Exact dimer ground states of a spin-(½, ½, 3/2, 3/2, 1) chain with two dimers and a lone spin per cell

Each cell n ∈ ℤ has spins aₙ, bₙ, cₙ, dₙ and fₙ of lengths ½, ½, 3/2, 3/2 and 1 (ħ = 1), in that order. With Tₙ = aₙ + bₙ and Uₙ = cₙ + dₙ,

H = D + λV, D = Σₙ [0.5 Tₙ² + 0.5 Uₙ²], V = Σₙ [fₙ·Tₙ₊₁ + cₙ·Tₙ + bₙ·Uₙ + fₙ·Uₙ].

Singlets on these dimers have energy 0. Bracket the range −λ₋ ≤ λ ≤ λ₊ in which no state is lower.

Bounds are rounded outwards (lower ones down, upper ones up), but values after ≈ are rounded to the nearest. Percentages come from the printed bounds.

If C is a spin, or a sum of spins, outside a dimer of total spin T, and has length at most ℓ, then −r T²/2 ≤ C·T ≤ ℓ T²/2, with r = 1 for ℓ = ½ and ℓ + 1 otherwise, the triplet being the worst case. H ≥ 0 as long as each dimer's term in D pays for its terms in λV.

For λ > 0, the terms of V, grouped by dimer, obey (fₙ₋₁ + cₙ)·Tₙ ≥ −(7/2) Tₙ²/2 and (bₙ + fₙ)·Uₙ ≥ −(5/2) Uₙ²/2, so λ₊ ≥ 2/7. H is also the sum of the translates of

0.5 T₂² + 0.5 U₂² + λ[f₁·T₂ + c₂·T₂ + b₂·U₂ + f₂·U₂],

which on f₁…f₂ first turns negative at |λ| = 0.3500 for total spin 0, 0.3423 for 1, 0.4733 for 2 and 0.8548 for 3 (and no sooner for any other), so λ₊ ≥ 0.342.

Any state with ⟨λV⟩ < 0 wins once |λ| > ⟨D⟩/|⟨V⟩|. Trial states that gained little or nothing are left out. As a product state that repeats every two cells, couple a₁ with b₁ to a singlet, so that ⟨a₁·b₁⟩ = −3/4; couple c₁ with d₁ to a singlet, so that ⟨c₁·d₁⟩ = −15/4; couple f₁ with a₂ to total spin ½, pointing up, so that ⟨f₁·a₂⟩ = −1, ⟨fᶻ₁⟩ = 2/3 and ⟨aᶻ₂⟩ = −1/6; couple b₂ + d₂ (spin 2) with c₂ to total spin ½, pointing down, so that ⟨b₂·c₂⟩ = −9/8, ⟨c₂·d₂⟩ = −27/8, ⟨bᶻ₂⟩ = −1/4, ⟨dᶻ₂⟩ = −3/4 and ⟨cᶻ₂⟩ = 1/2; point f₂ up. Per cell this has ⟨D⟩ = 7/12 and ⟨V⟩ = −3/2, so λ₊ ≤ 7/18 ≈ 0.3889. The best state of a finite run, with singlets and unpolarized lone spins elsewhere, gives λ₊ ≤ 0.3611 on f₁…d₂ (total spin 0) and 0.3423 on f₁…f₂ (1). Sharing each term among its copies in a cluster, equally or optimally, gives these lower bounds on λ₊:

best cluster tried of each length | equal shares | optimized | short of 0.3423 by | time
f₁…f₂ | 0.3422 | 0.3422 | 0.029% | 0.07 s

So 0.3422 ≤ λ₊ ≤ 0.3423. The lower bound comes from the row f₁…f₂, and the upper from the finite run f₁…f₂, by separate certificates that are not printed.

For λ < 0, the terms of −V, grouped by dimer, obey −(fₙ₋₁ + cₙ)·Tₙ ≥ −(5/2) Tₙ²/2 and −(bₙ + fₙ)·Uₙ ≥ −(3/2) Uₙ²/2, so λ₋ ≥ 2/5. H is also the sum of the translates of

0.5 T₂² + 0.5 U₂² + λ[f₁·T₂ + c₂·T₂ + b₂·U₂ + f₂·U₂],

which on f₁…f₂ first turns negative at |λ| = 0.5884 for total spin 1, 0.5441 for 2, 0.5124 for 3 and 0.5922 for 4 (and no sooner for any other), so λ₋ ≥ 0.512.

As a product state that repeats every cell, couple a₁ + c₁ (spin 2) with d₁ to total spin ½, pointing up, so that ⟨a₁·d₁⟩ = −9/8, ⟨c₁·d₁⟩ = −27/8, ⟨aᶻ₁⟩ = 1/4, ⟨cᶻ₁⟩ = 3/4 and ⟨dᶻ₁⟩ = −1/2; point b₁, f₁ up. Per cell this has ⟨D⟩ = 5/4 and ⟨V⟩ = 9/4, so λ₋ ≤ 5/9 ≈ 0.5556. Finite runs give λ₋ ≤ 0.5125 on f₁…f₂ (total spin 3). Clusters give these lower bounds on λ₋:

best cluster tried of each length | equal shares | optimized | short of 0.5125 by | time
f₁…f₂ | 0.5124 | 0.5124 | 0.020% | 0.07 s

So 0.5124 ≤ λ₋ ≤ 0.5125. The lower bound comes from the row f₁…f₂, and the upper from the finite run f₁…f₂, by separate certificates that are not printed.